Weighted Anderson clusters for the spin-½ Heisenberg cross-coupled ladder with four-spin exchange

Each cell n ∈ ℤ has spins aₙ and bₙ of length ½ (ħ = 1), and

H = Σₙ [aₙ·aₙ₊₁ + bₙ·bₙ₊₁ + 2 aₙ·bₙ + aₙ·bₙ₊₁ + bₙ·aₙ₊₁ + (aₙ·aₙ₊₁)(bₙ·bₙ₊₁)].

Bound the ground-state energy per cell, e, by sharing each coupling among its copies in a finite cluster, equally and then optimally.

Gaps come from the printed, rounded bounds.

If the translates of K add up to H, then e is at least K's lowest level. All bounds are verified and rounded outwards. On the consecutive sites a₁, b₁, a₂, b₂ (written a₁…b₂), equal shares give

K = a₁·a₂ + b₁·b₂ + a₁·b₁ + a₂·b₂ + a₁·b₂ + b₁·a₂ + (a₁·a₂)(b₁·b₂).

For total spin 0, with a₁ + b₁ of length 0 or 1, the matrix is [[−21/16, √3/8], [√3/8, −17/16]]. The sectors of K begin at −1.4375 for total spin 0 (2 multiplets), −0.6875 for 1 (3) and 1.5625 for 2 (1). So e ≥ −1.4375.

On a₁…a₃, equal shares give

K = (1/2) (a₁·a₂ + a₂·a₃ + b₁·a₂ + b₂·a₃) + b₁·b₂ + a₁·b₁ + a₂·b₂ + a₁·b₂ + (a₁·a₂)(b₁·b₂).

The sectors of K begin at −1.391 for total spin ½ (5 multiplets), −0.847 for 3/2 (4) and 1.5625 for 5/2 (1). So e ≥ −1.391.

The lowest multiplet has ⟨a₁·a₂⟩ = 0.21 and ⟨a₂·a₃⟩ = −0.06; ⟨a₁·b₁⟩ = −0.585 and ⟨a₂·b₂⟩ = −0.593; ⟨b₁·a₂⟩ = −0.32 and ⟨b₂·a₃⟩ = −0.06. To first order, moving part of a positive coupling to a copy with a higher mean raises the level, though the joint optimum need not follow this for every copy. Optimizing and rounding gives

K = a₁·a₂ + b₁·b₂ + 0.3 a₁·b₁ + 1.7 a₂·b₂ + a₁·b₂ + 0.7 b₁·a₂ + 0.3 b₂·a₃ + (a₁·a₂)(b₁·b₂).

The sectors of K begin at −1.343201 for total spin ½, −1.324 for 3/2 and 1.5625 for 5/2. So e ≥ −1.34321. This cluster's −1.3421 in the table below uses the shares before rounding.

Matrix-product states of bond dimension χ give e ≤ −1.319 (χ = 2), −1.33820 (χ = 4), −1.338430 (χ = 8) and −1.338433 (χ = 16 to 48). For 12 of the 21 clusters tried, picked by their results, the table has the lower bound with equal shares, that level's total spin, and the bound with optimized shares. A gap is the distance to −1.338433 as a fraction of |e| ≈ 1.338433.

cluster | spins | states | equal shares | total spin | gap | optimized | gap | time
a₁…b₂ | 4 | 16 | −1.4375 | 0 | 7.4% | −1.4375 | 7.4% | 0.01 s
a₁…a₃ | 5 | 32 | −1.391 | ½ | 3.9% | −1.3421 | 0.27% | 0.02 s
b₁…a₄ | 6 | 64 | −1.591 | 0 | 19% | −1.3400 | 0.12% | 0.02 s
a₁…a₄ | 7 | 128 | −1.363 | ½ | 1.8% | −1.33907 | 0.048% | 0.05 s
a₁…b₄ | 8 | 256 | −1.360 | 0 | 1.6% | −1.33907 | 0.048% | 0.1 s
a₁…a₅ | 9 | 512 | −1.354 | ½ | 1.2% | −1.33854 | 0.0080% | 0.3 s
a₁…b₅ | 10 | 1024 | −1.354 | 0 | 1.2% | −1.338522 | 0.0066% | 2 s
b₁…a₆ | 10 | 1024 | −1.371 | 0 | 2.4% | −1.338532 | 0.0074% | 1 s
a₁…a₆ | 11 | 2048 | −1.350 | ½ | 0.86% | −1.338456 | 0.0017% | 2 s
b₁…b₆ | 11 | 2048 | −1.350 | ½ | 0.86% | −1.338456 | 0.0017% | 2 s
b₁…a₇ | 12 | 4096 | −1.359 | 0 | 1.5% | −1.338460 | 0.0020% | 7 s
a₁…a₇ | 13 | 8192 | −1.3470 | ½ | 0.64% | −1.33929 (unconverged) | 0.064% | 9 s

So −1.338456 ≤ e ≤ −1.338433. The lower bound comes from the row a₁…a₆, by a separate certificate that is not printed. Optimized, a₁…a₃ already beats the −1.3470 of 13 spins with equal shares. On b₁…b₆ optimizing gains 0.011544. With the rest kept equal, reweighting aₙ·aₙ₊₁, bₙ·bₙ₊₁, aₙ·bₙ₊₁ and bₙ·aₙ₊₁ alone recovers 48% of the unrounded gain; aₙ·bₙ alone, 85%; (aₙ·aₙ₊₁)(bₙ·bₙ₊₁) alone, 5% (separate gains need not add up).

On b₁…b₆, the rounded shares below, listed from left to right, prove e ≥ −1.33920. This cluster's −1.338456 in the table above uses the shares before rounding. At the optimum, some state of the lowest level gives all copies of a term one mean. The means are uncertified.

term | copies' means at equal shares | new shares | common mean at the optimum | trial state
aₙ·aₙ₊₁ | 0.12, 0.12, 0.12, 0.11 | 0.24, 0.26, 0.28, 0.22 | 0.091 | 0.091
bₙ·bₙ₊₁ | −0.01, 0.13, 0.12, 0.12, 0.11 | 0.01, 0.24, 0.26, 0.27, 0.22 | 0.091 | 0.091
aₙ·bₙ | −0.71, −0.69, −0.69, −0.70, −0.73 | 0.07, 0.52, 0.89, 0.48, 0.04 | −0.722 | −0.722
aₙ·bₙ₊₁ | −0.16, −0.15, −0.16, −0.13 | 0.23, 0.27, 0.31, 0.19 | −0.105 | −0.105
bₙ·aₙ₊₁ | −0.01, −0.16, −0.15, −0.15, −0.13 | 0.02, 0.19, 0.3, 0.29, 0.2 | −0.105 | −0.105
(aₙ·aₙ₊₁)(bₙ·bₙ₊₁) | 0.11, 0.11, 0.11, 0.12 | 0.16, 0.36, 0.34, 0.14 | 0.134 | 0.134

Periodic rings have the uncertified energies per cell −1.338447 for 6 cells (inside [−1.338456, −1.338433]), −1.338431 for 7 (above) and −1.338434 for 8 (inside).

With coupling J on (aₙ·aₙ₊₁)(bₙ·bₙ₊₁), the cluster a₁…a₃ has these rounded best shares. The upper bounds use χ ≤ 16.

J | equal-share bound | shares of aₙ·aₙ₊₁ | aₙ·bₙ | bₙ·aₙ₊₁ | e ≥ | e ≤
0.25 | −1.4603 | 1, 0 | 0.1, 1.9 | 0.9, 0.1 | −1.45524 | −1.45463
0.5 | −1.432 | 1, 0 | 0.2, 1.8 | 0.8, 0.2 | −1.41306 | −1.41245
1.5 | −1.369 | 1, 0 | 0.5, 1.5 | 0.6, 0.4 | −1.292 | −1.278
2 | −1.375 | 1, 0 | 0.6, 1.4 | 0.6, 0.4 | −1.265 | −1.233